Consistent marginals for the spin-(3/2, ½) XXZ sawtooth chain

Each cell n ∈ ℤ has spins aₙ and bₙ of lengths 3/2 and ½ (ħ = 1), and

H = Σₙ [aˣₙbˣₙ + aʸₙbʸₙ + bˣₙaˣₙ₊₁ + bʸₙaʸₙ₊₁ + 0.5 (aᶻₙbᶻₙ + bᶻₙaᶻₙ₊₁) − 0.5 (aˣₙaˣₙ₊₁ + aʸₙaʸₙ₊₁) − 0.25 aᶻₙaᶻₙ₊₁].

Bound the ground-state energy per cell, e, by requiring a cluster's density matrix to look translation invariant.

Gaps and percentages come from the printed, rounded numbers, unless stated otherwise.

On the consecutive sites a₁, b₁, a₂, b₂, a₃ (written a₁…a₃), sharing each term equally among its copies gives

K = (1/2) (aˣ₁bˣ₁ + aʸ₁bʸ₁ + aˣ₂bˣ₂ + aʸ₂bʸ₂ + bˣ₁aˣ₂ + bʸ₁aʸ₂ + bˣ₂aˣ₃ + bʸ₂aʸ₃) + (1/4) (aᶻ₁bᶻ₁ + aᶻ₂bᶻ₂ + bᶻ₁aᶻ₂ + bᶻ₂aᶻ₃) − (1/4) (aˣ₁aˣ₂ + aʸ₁aʸ₂ + aˣ₂aˣ₃ + aʸ₂aʸ₃) − (1/8) (aᶻ₁aᶻ₂ + aᶻ₂aᶻ₃),

whose translates add up to H. The lowest sectors of K begin at −2.9815 for total Sᶻ = ±½ (46 states), −2.863 for ±3/2 (38) and −2.613 for ±5/2 (25). So e ≥ −2.9815 (bounds are verified and rounded outwards). Averaged over translations, the true state has the same reduced density matrix (marginal) on a₁b₁a₂ and a₂b₂a₃, and minimizing ⟨K⟩ under that condition raises the bound to −2.9698. To see what matters, each row below requires one more operator to have the same mean on all its copies in the cluster. Each was picked for its gain and simplicity, from up to 13 tried at that step. Any last rows that gained almost nothing are left out.

operator | copies' means in the previous optimal density matrix | e ≥ | part of the full gain so far | lost if only this row is dropped (from unrounded values)
aˣₙbˣₙ + aʸₙbʸₙ | −0.875, −0.818 | −2.9733 | 70% | 4%
(aᶻₙ)² | 0.632, 0.699, 0.619 | −2.9706 | 93% | 24%
bˣₙaˣₙ₊₁ + bʸₙaʸₙ₊₁ | −0.841, −0.847 | −2.9701 | 97% | 4%

The multipliers of these conditions add terms that cancel between translates. Rounded, they give the certificate

K′ = 0.35 (aˣ₁bˣ₁ + aʸ₁bʸ₁) + 0.65 (aˣ₂bˣ₂ + aʸ₂bʸ₂) + 0.65 (bˣ₁aˣ₂ + bʸ₁aʸ₂) + 0.35 (bˣ₂aˣ₃ + bʸ₂aʸ₃) + 0.25 aᶻ₁bᶻ₁ + 0.25 aᶻ₂bᶻ₂ + 0.25 bᶻ₁aᶻ₂ + 0.25 bᶻ₂aᶻ₃ − 0.25 (aˣ₁aˣ₂ + aʸ₁aʸ₂) − 0.25 (aˣ₂aˣ₃ + aʸ₂aʸ₃) − 0.125 aᶻ₁aᶻ₂ − 0.125 aᶻ₂aᶻ₃ − 0.05 (aᶻ₁)² + 0.1 (aᶻ₂)² − 0.05 (aᶻ₃)².

The lowest sectors of K′ begin at −2.9706 for total Sᶻ = ±½, −2.882 for ±3/2 and −2.679 for ±5/2. So e ≥ −2.9706. The last row's −2.9701 uses the multipliers before rounding, and the full −2.9698 uses all the conditions, in separate certificates.

On b₁…b₄, equal shares give −2.9941, and equal marginals on b₁…b₃ and b₂…b₄ give −2.9488.

operator | copies' means in the previous optimal density matrix | e ≥ | part of the full gain so far | lost if only this row is dropped (from unrounded values)
{aₙ·aₙ₊₁, aₙ₊₁·bₙ₊₁} (anticommutator) | −3.79, −4.50 | −2.9735 | 45% | 3%
bˣₙaˣₙ₊₁ + bʸₙaʸₙ₊₁ | −0.90, −0.82, −0.82 | −2.9554 | 85% | 4%
bᶻₙaᶻₙ₊₂ | −0.040, −0.007 | −2.9541 | 88% | 2%
bᶻₙaᶻₙ₊₁ | −0.142, −0.126, −0.121 | −2.9533 | 90% | 3%
(aᶻₙ)² | 0.662, 0.697, 0.668 | −2.9527 | 91% | 2%
aˣₙbˣₙ + aʸₙbʸₙ | −0.842, −0.836, −0.844 | −2.9520 | 93% | 0.8%
bᶻₙbᶻₙ₊₁ | 0.005, 0.010, 0.006 | −2.9518 | 93% | 0.5%

Rounded, the multipliers of these conditions give

K″ = 0.24 (aˣ₂bˣ₂ + aʸ₂bʸ₂) + 0.48 (aˣ₃bˣ₃ + aʸ₃bʸ₃) + 0.28 (aˣ₄bˣ₄ + aʸ₄bʸ₄) + 0.1 (bˣ₁aˣ₂ + bʸ₁aʸ₂) + 0.34 (bˣ₂aˣ₃ + bʸ₂aʸ₃) + 0.56 (bˣ₃aˣ₄ + bʸ₃aʸ₄) + 0.16 aᶻ₂bᶻ₂ + 0.18 aᶻ₃bᶻ₃ + 0.16 aᶻ₄bᶻ₄ + 0.02 bᶻ₁aᶻ₂ + 0.3 bᶻ₂aᶻ₃ + 0.18 bᶻ₃aᶻ₄ − 0.25 (aˣ₂aˣ₃ + aʸ₂aʸ₃) − 0.25 (aˣ₃aˣ₄ + aʸ₃aʸ₄) − 0.125 aᶻ₂aᶻ₃ − 0.125 aᶻ₃aᶻ₄ + 0.04 {a₂·a₃, a₃·b₃} − 0.04 {a₃·a₄, a₄·b₄} − 0.1 bᶻ₁aᶻ₃ + 0.1 bᶻ₂aᶻ₄ − 0.02 (aᶻ₂)² + 0.04 (aᶻ₃)² − 0.02 (aᶻ₄)² − 0.04 bᶻ₁bᶻ₂ + 0.1 bᶻ₂bᶻ₃ − 0.06 bᶻ₃bᶻ₄.

The lowest sectors of K″ begin at −2.95194 for total Sᶻ = ±½, −2.888 for ±3/2 and −2.750 for ±5/2. So e ≥ −2.9520. The last row's −2.9518 uses the multipliers before rounding, and the full −2.9488 uses all the conditions, in separate certificates.

Matrix-product states of bond dimension χ give e ≤ −2.863 (χ = 2), −2.884 (χ = 4) and −2.888 (χ = 8 to 32). The best product state found has −2.625, so the correlation energy is about 0.263. The table's three lower bounds impose no condition, equal means for the terms of H, and equal marginals. The gap from the third to −2.888 is given relative to the correlation energy.

best cluster tried of each length | states | no condition | terms of H | marginals | gap | time
a₁b₁a₂ | 32 | −3.065 | −3.065 | −3.065 | 67% | 0.3 s
a₁…b₂ | 64 | −3.095 | −3.065 | −3.065 | 67% | 0.06 s
a₁…a₃ | 256 | −2.9815 | −2.9706 | −2.9698 | 31% | 0.2 s
a₁…b₃ | 512 | −3.005 | −2.969 | −2.967 | 30% | 0.4 s
b₁…b₄ | 1024 | −2.9941 | −2.954 | −2.9488 | 23% | 3 s

Hence −2.9488 ≤ e ≤ −2.888. The lower bound comes from the marginals on b₁…b₄, by a separate certificate that is not printed. On b₁…b₄, operators outside H close 8% of the gap left at −2.954.

uncertified mean | optimum on 5 spins | on 7 | trial state
aˣₙbˣₙ + aʸₙbʸₙ | −0.845 | −0.841 | −0.829
bˣₙaˣₙ₊₁ + bʸₙaʸₙ₊₁ | −0.845 | −0.841 | −0.829
aᶻₙbᶻₙ | −0.128 | −0.124 | −0.125
bᶻₙaᶻₙ₊₁ | −0.128 | −0.124 | −0.125
aˣₙaˣₙ₊₁ + aʸₙaʸₙ₊₁ | 2.396 | 2.378 | 2.262
aᶻₙaᶻₙ₊₁ | −0.183 | −0.181 | −0.099
(aᶻₙ)² | 0.669 | 0.678 | 0.717

The optimum has entropy 1.00 bits on a₁…a₃ but 1.89 on a₁b₁a₂, a drop that no translation-invariant state can have. On b₁…b₄ the drop is 0.92 bits.

With coefficient g on O = aᶻₙaᶻₙ₊₁, equal marginals within a₁…b₃ and freshly optimized trial states with χ ≤ 16 give:

g | e ≥ | e ≤ | product state | gap | ⟨O⟩ at the optimum | in the trial state
−0.125 | −2.992 | −2.902 | −2.625 | 32% | −0.208 | −0.123
−0.25 | −2.967 | −2.888 | −2.625 | 30% | −0.199 | −0.098
−0.375 | −2.942 | −2.878 | −2.625 | 25% | −0.190 | −0.072
−0.5 | −2.919 | −2.871 | −2.625 | 20% | −0.181 | −0.040
−0.75 | −2.983 | −2.941 | −2.625 | 13% | 1.647 | 1.738